Testing six moments of two qubits

X, Y, Z are Pauli matrices. Does any state have these means?
  (a) ⟨X₁⟩ = −0.6, ⟨X₂⟩ = 0, ⟨Z₂⟩ = −0.6, ⟨X₁X₂⟩ = −0.2, ⟨Y₁Y₂⟩ = −0.8, ⟨Z₁X₂⟩ = −0.8
  (b) ⟨X₁⟩ = −1, ⟨X₂⟩ = −0.8, ⟨Z₂⟩ = −0.6, ⟨X₁X₂⟩ = 0.8, ⟨Y₁Y₂⟩ = 0, ⟨Z₁X₂⟩ = 0
  (c) ⟨X₁⟩ = 0, ⟨X₂⟩ = −0.6, ⟨Z₂⟩ = −0.1, ⟨X₁X₂⟩ = 0, ⟨Y₁Y₂⟩ = −0.9, ⟨Z₁X₂⟩ = 0.8
  (d) ⟨X₁⟩ = 1, ⟨X₂⟩ = 0.6, ⟨Z₂⟩ = −0.8, ⟨X₁X₂⟩ = 0.6, ⟨Y₁Y₂⟩ = 0, ⟨Z₁X₂⟩ = 0

(a) For A = x₁ + x₂·X₁ + x₃·X₁X₂ + x₄·Z₁X₂ + x₅·iZ₁Y₂ with real x, every state has ⟨A†A⟩ = xᵀMx ≥ 0. Here Mᵢⱼ is the real part of ⟨Oᵢ†Oⱼ⟩, for the operators O in A:
  M₁₁ = 1; M₁₂ = ⟨X₁⟩; M₁₃ = ⟨X₁X₂⟩; M₁₄ = ⟨Z₁X₂⟩; M₁₅ = 0
  M₂₂ = 1; M₂₃ = ⟨X₂⟩; M₂₄ = 0; M₂₅ = ⟨Y₁Y₂⟩
  M₃₃ = 1; M₃₄ = 0; M₃₅ = 0
  M₄₄ = 1; M₄₅ = −⟨Z₂⟩
  M₅₅ = 1
With the given numbers, M = [[1, −0.6, −0.2, −0.8, 0], [−0.6, 1, 0, 0, −0.8], [−0.2, 0, 1, 0, 0], [−0.8, 0, 0, 1, 0.6], [0, −0.8, 0, 0.6, 1]]. No principal 2 × 2 minor is negative. Completing squares,
  5xᵀMx = (1/5)(−x₁ + 5x₃)² + (1/5)(−3x₁ + 5x₂ − 4x₅)² + (1/5)(−4x₁ + 5x₄ + 3x₅)² − (1/5)x₁².

The squared forms are independent, so a negative coefficient makes xᵀMx negative for some x, and no state has these means. For example, A = 4 + 2X₁ + X₁X₂ + 3Z₁X₂ demands 30 + 16⟨X₁⟩ + 8⟨X₁X₂⟩ + 24⟨Z₁X₂⟩ + 4⟨X₂⟩ ≥ 0, but 30 + 16·(−0.6) + 8·(−0.2) + 24·(−0.8) = −0.4.

(b) With the given numbers, M = [[1, −1, 0.8, 0, 0], [−1, 1, −0.8, 0, 0], [0.8, −0.8, 1, 0, 0], [0, 0, 0, 1, 0.6], [0, 0, 0, 0.6, 1]]. Completing squares,
  5xᵀMx = (1/5)(5x₄ + 3x₅)² + (16/5)x₅² + (1/5)(5x₁ − 5x₂ + 4x₃)² + (9/5)x₃².

No square has a negative coefficient, which proves nothing by itself. But the means are those of |↑↑⟩ − 2|↑↓⟩ − |↓↑⟩ + 2|↓↓⟩ (with Z = 1 on ↑), of squared norm 10.

(c) With the given numbers, M = [[1, 0, 0, 0.8, 0], [0, 1, −0.6, 0, −0.9], [0, −0.6, 1, 0, 0], [0.8, 0, 0, 1, 0.1], [0, −0.9, 0, 0.1, 1]]. Completing squares,
  10xᵀMx = (2/5)(5x₁ + 4x₄)² + (2/5)(−3x₂ + 5x₃)² + (1/90)(18x₄ + 5x₅)² + (1/160)(32x₂ − 45x₅)² − (845/288)x₅².

No state has these means: A = 2X₁ + X₁X₂ + 2iZ₁Y₂ demands 9 + 4⟨X₂⟩ + 8⟨Y₁Y₂⟩ ≥ 0, but 9 + 4·(−0.6) + 8·(−0.9) = −0.6.

(d) With the given numbers, M = [[1, 1, 0.6, 0, 0], [1, 1, 0.6, 0, 0], [0.6, 0.6, 1, 0, 0], [0, 0, 0, 1, 0.8], [0, 0, 0, 0.8, 1]]. Completing squares,
  5xᵀMx = (1/5)(5x₄ + 4x₅)² + (9/5)x₅² + (1/5)(5x₁ + 5x₂ + 3x₃)² + (16/5)x₃².

The means pass, and are those of |↑↑⟩ + 3|↑↓⟩ + |↓↑⟩ + 3|↓↓⟩, of squared norm 20.